Casimir bounds for Fe₁₀ as a closed ladder of 5 rungs with crossed diagonals

All 10 sites are Fe³⁺ (s = 5/2). H = Σ J Sᵢ·Sⱼ over 25 bonds (model values, cm⁻¹):
J = 60 on 1–6, 2–7, 3–8, 4–9, 5–10
J = 50 on 1–7, 1–10, 2–6, 2–8, 3–7, 3–9, 4–8, 4–10, 5–6, 5–9
J = 20 on 1–2, 1–5, 2–3, 3–4, 4–5, 6–7, 6–10, 7–8, 8–9, 9–10
Bound E₀, the lowest of its 6.0×10⁷ energies, by splitting H into solvable pieces.

Bounds, including those in the coupled state's steps, are rounded outwards (lower ones down, upper ones up). Gaps, the slack and its shares come from the printed numbers.

If H is a sum of pieces, E₀ is at least the sum of their lowest eigenvalues. S(A) sums the spins on the sites A, so S(A)² = Σ s(s+1) + 2Σ Sᵢ·Sⱼ. Two such spins of sizes a and b, coupled to c (written a ⊗ b → c), have S(A)·S(B) = [c(c+1) − a(a+1) − b(b+1)]/2. Images are under the 20 symmetries generated by (2 5)(3 4)(7 10)(8 9), (1 2 3 4 5)(6 7 8 9 10) and (1 6)(2 7)(3 8)(4 9)(5 10).

Minimizing each bond, E₀ ≥ −10×20×(5/2)×(5/2 + 1) − 5×60×(5/2)×(5/2 + 1) − 10×50×(5/2)×(5/2 + 1) = −8750. That would need S₁·S(2,5,6,7,10) = −5×8.75 = −43.75, below its minimum −33.75.

A star is a site with some of its neighbours. A linear program shares the couplings among stars:
  10 S₁·S(2,6,7,10) ≥ −10×(5/2)×(10 + 1) = −275 [20 images]
  5 S₁·S(6,7) ≥ −5×(5/2)×(5 + 1) = −75 [20 images]
Pairs in several pieces get their full J: 2×10 = 20 on 1–2; 4×10 + 4×5 = 60 on 1–6; 4×10 + 2×5 = 50 on 1–7 (and pairs equivalent by symmetry). So E₀ ≥ −20×275 − 20×75 = −7000. No weights do better: ⟨Sᵢ·Sⱼ⟩ = −6.25 on 1–2, 1–7; −8.75 on 1–6 (and images) obeys all such inequalities at this energy. But it makes S(1,2,6,7)² = 35 + 2×(−4×6.25 − 2×8.75) = −50, below its minimum 0.

Adding triangles and tetrahedra:
  10 S₁·S(6,7,10) ≥ −10×(5/2)×(15/2 + 1) = −212.5 [10 images]
  10 S(1,2,6,7)² ≥ 0; likewise S(1,5,6,10)², S(2,3,7,8)², S(3,4,8,9)² and S(4,5,9,10)²
  5 S₁·S(7,10) ≥ −5×(5/2)×(5 + 1) = −75 [10 images]
Pairs in several pieces get their full J: 2×20 + 2×10 = 60 on 1–6; 20 + 2×10 + 2×5 = 50 on 1–7 (and pairs equivalent by symmetry). Subtract the squares' s(s+1) terms, 200×8.75 = 1750. So E₀ ≥ −10×212.5 − 10×75 − 1750 = −4625. Bicliques such as S(1,6)·S(2,5,7,10) gain nothing.

S(A)², S(B)² and S(A)·S(B) commute, so mixed pieces are solvable too, bonded or not:
  20 S₁·S(6,7,10) + 2.5 S(6,7,10)² is least at 5/2 ⊗ 15/2 → 5: 20×(−21.25) + 2.5×63.75 = −265.625 [10 images]
  5 S(1,2,6,7)² ≥ 0; likewise S(1,5,6,10)², S(2,3,7,8)², S(3,4,8,9)² and S(4,5,9,10)²
  −5 S₁·S₃ ≥ −5×(5/2)×(5/2) = −31.25; likewise S₁·S₄, S₂·S₄, S₂·S₅, S₃·S₅, S₆·S₈, S₆·S₉, S₇·S₉, S₇·S₁₀ and S₈·S₁₀
Pairs in several pieces get their full J: 10 + 2×5 = 20 on 1–2; 5 − 5 = 0 on 1–3; 2×20 + 2×10 = 60 on 1–6; 2×20 + 10 = 50 on 1–7 (and pairs equivalent by symmetry). Subtract the squares' s(s+1) terms, 175×8.75 = 1531.25. So E₀ ≥ −10×265.625 − 10×31.25 − 1531.25 = −4500.

Any state's mean energy bounds E₀ from above. A collinear state with 6…10 down frustrates 1–2, 1–5, 2–3, 3–4, 4–5, 6–7, 6–10, 7–8, 8–9, 9–10 and gives −5×375 − 10×312.5 + 10×125 = −3750. In a coupled state Sᵢ acts as gᵢS(A) (projection theorem), with g = 1 at first. Joining A to B adds the energy K times the product S(A)·S(B), where K = Σ J gᵢgⱼ over the bonds between them:
  Align S(1,2,5) to 15/2: g = 1/3, inner bonds 2×20×6.25 = 250.
  Align S(7,8,9) to 15/2: g = 1/3, inner bonds 2×20×6.25 = 250.
  S(1,2,5) with S₆, 15/2 ⊗ 5/2 → 5: product (30 − 63.75 − 8.75)/2 = −21.25, K = 60×(1/3) + 2×50×(1/3) = 160/3, energy −3400/3; g scales by (63.75 − 21.25)/30 = 17/12 and −5/12.
  S(1,2,5,6) with S₄, 5 ⊗ 5/2 → 15/2: product (63.75 − 30 − 8.75)/2 = 12.5, K = 20×(17/36) = 85/9, energy 2125/18; g scales by (30 + 12.5)/63.75 = 2/3 and 1/3.
  S(1,2,4,5,6) with S₁₀, 15/2 ⊗ 5/2 → 5: product (30 − 63.75 − 8.75)/2 = −21.25, K = 50×(17/54) + 50×(1/3) + 60×(17/54) + 20×(−5/18) = 1235/27, energy < −971.99; g scales by (63.75 − 21.25)/30 = 17/12 and −5/12.
  S(1,2,4,5,6,10) with S₃, 5 ⊗ 5/2 → 15/2: product (63.75 − 30 − 8.75)/2 = 12.5, K = 20×(289/648) + 20×(17/36) = 2975/162, energy 74375/324; g scales by (30 + 12.5)/63.75 = 2/3 and 1/3.
  S(1…6,10) with S(7,8,9), 15/2 ⊗ 15/2 → 0: product (0 − 63.75 − 63.75)/2 = −63.75, K = 22615/486, energy < −2966.47.
So E₀ ≤ 2×250 − 3400/3 + 2125/18 − 971.99 + 74375/324 − 2966.47 < −4224.1, with S = 0.

method | certified E₀ | relative gap to −4348.7
25 bonds | ≥ −8750.0 | 101%
+ 260 stars | ≥ −7000.0 | 61%
+ 25 triangles and tetrahedra | ≥ −4625.0 | 6.4%
+ 60 bicliques | ≥ −4625.0 | 6.4%
25 pieces as above | ≥ −4500.0 | 3.5%
SDP, ⟨O†O⟩ ≥ 0 for O linear in the spins (5 moments, <0.1 s) | ≥ −5250.1 | 21%
SDP, O quadratic (76 moments, 0.1 s) | ≥ −4357.8 | 0.21%
collinear | ≤ −3750.0 | 14%
coupled | ≤ −4224.1 | 2.9%
matrix-product state (80 multiplets kept, S = 0, 2 s) | ≤ −4348.7 | 0

Uncertified ⟨Sᵢ·Sⱼ⟩, averaged over images, in the matrix-product state (coupled state in brackets): 5.96 (5.98) on 1–2, −7.10 (−6.77) on 1–6, −6.83 (−6.78) on 1–7. The last split's slack, −4348.7 + 4500 = 151.3, divides among its pieces by how far their means in that state (from unrounded correlations) exceed their minima:
piece | mean | minimum | share with images
5 S(1,2,6,7)² | 15.9 | 0 | 53%
20 S₁·S(6,7,10) + 2.5 S(6,7,10)² | −261.7 | −265.625 | 26%
−5 S₁·S₃ | −28.0 | −31.25 | 21%